Two electrons on a 4-sphere, between two solvable couplings

Two electrons on the surface of a 4-sphere in ℝ⁵ have H = −½(∇₁² + ∇₂²) + V, with V = 18/r along the chord r, for unit radius. For a radius of 18 bohr the energy is E/324 hartree. E is the lowest level of symmetry ¹S, whose states are functions of r alone.

Bounds are rounded outwards (lower ones down, upper ones up), and λ's fraction of the way between the solvable couplings is rounded down. Relative errors come from the printed numbers.

Write the state as f(r) times the free state with orbital momenta 0 and 0. On f, H = K + V, and means ⟨…⟩ have the weight r³(4 − r²) on [0, 2]. Here Krᵏ = ¼k(k + 6) rᵏ − k(k + 2) rᵏ⁻². With V = λ/r and ε = E, f = Σcₖrᵏ needs k(k + 2)cₖ = λcₖ₋₁ + [¼(k − 2)(k + 4) − ε]cₖ₋₂, with c₀ = 1.

To end at degree 4 the series needs ε = 10, and then c₁ = (1/3)λ, c₂ = −5/4 + (1/24)λ², c₃ = −(4/15)λ + (1/360)λ³, c₄ = 5/16 − (31/1440)λ² + (1/8640)λ⁴ and c₅ = (283/8400)λ − (11/12600)λ³ + (1/302400)λ⁵. The largest zero of c₅, λ² = 132 + √7236, λ ≈ 14.7331, gives the nodeless ground state f ≈ 1 + 4.911r + 7.794r² + 4.955r³ + 1.093r⁴.

To end at degree 5 the series needs ε = 55/4, and then c₁ = (1/3)λ, c₂ = −55/32 + (1/24)λ², c₃ = −(61/160)λ + (1/360)λ³, c₄ = 715/1024 − (21/640)λ² + (1/8640)λ⁴, c₅ = (17239/179200)λ − (43/28800)λ³ + (1/302400)λ⁵ and c₆ = −3575/65536 + (39289/8601600)λ² − (37/921600)λ⁴ + (1/14515200)λ⁶. The largest zero of c₆, λ ≈ 20.8394, gives likewise f ≈ 1 + 6.946r + 16.38r² + 17.19r³ + 8.277r⁴ + 1.489r⁵.

ε(λ) is concave, being a minimum of linear functions, and λ = 18 lies at least 0.53500 of the way from 14.7331 to 20.8394, so ε ≥ 10 + 0.53500 × 15/4 ≥ 12.006. The two exact states, used as trial states, give the tangents 10 + 3.2669 × 0.62381 ≤ 12.038 and 55/4 − 2.8394 × 0.60581 ≤ 12.030, whose slopes are their means of 1/r.

At λ = 18 itself, take ε = 11.94, the best from a scan, and stop at degree 5, working with exact coefficients and rounding only for display:
f ≈ 1 + 6r + 12.0075r² + 10.333r³ + 3.7773r⁴ + 0.41036r⁵
(K + V − 11.94)f ≈ 0.05856r⁴ + 0.7427r⁵.
Both are positive, so Barta gives ε ≥ 11.94.
With 12.58 and degree 4:
f ≈ 1 + 6r + 11.9275r² + 9.981r³ + 3.2217r⁴
(K + V − 12.58)f ≈ −0.1992r³ − 8.312r⁴.
Their signs differ everywhere, so the mean energy is lower and ε ≤ 12.58.

⟨Krᵏ⟩ = 0 and ⟨r⟩ = 48/35 give ⟨r²⟩ = 2, ⟨r³⟩ = 64/21, ⟨r⁴⟩ = 24/5, ⟨r⁵⟩ = 256/33, ⟨r⁶⟩ = 64/5, ⟨r⁷⟩ = 3072/143 and ⟨r⁸⟩ = 256/7, and so on. So Barta's unrounded f has ⟨f²⟩ ≈ 9771.3, mean 11.94 + 0.079817455 and variance 0.00039736. The series ends at degree 6 with one change of sign at λ ≈ 17.35, where the second level is therefore at least 18, and it rises with λ, so Temple subtracts 0.00039736/(18 − 12.019817455).

Against the estimate ε ≈ 12.01975589 from 14 powers:
method | ε | relative error
chord | ≥ 12.006 | 0.11%
series of degree 5 | ≥ 11.94 | 0.66%
Temple | ≥ 12.0197510 | 4.1×10⁻⁵%
better tangent | ≤ 12.030 | 0.085%
series of degree 4 | ≤ 12.58 | 4.7%
mean of Barta's f | ≤ 12.019818 | 0.00052%
Hence 12.0197510 ≤ E ≤ 12.019818.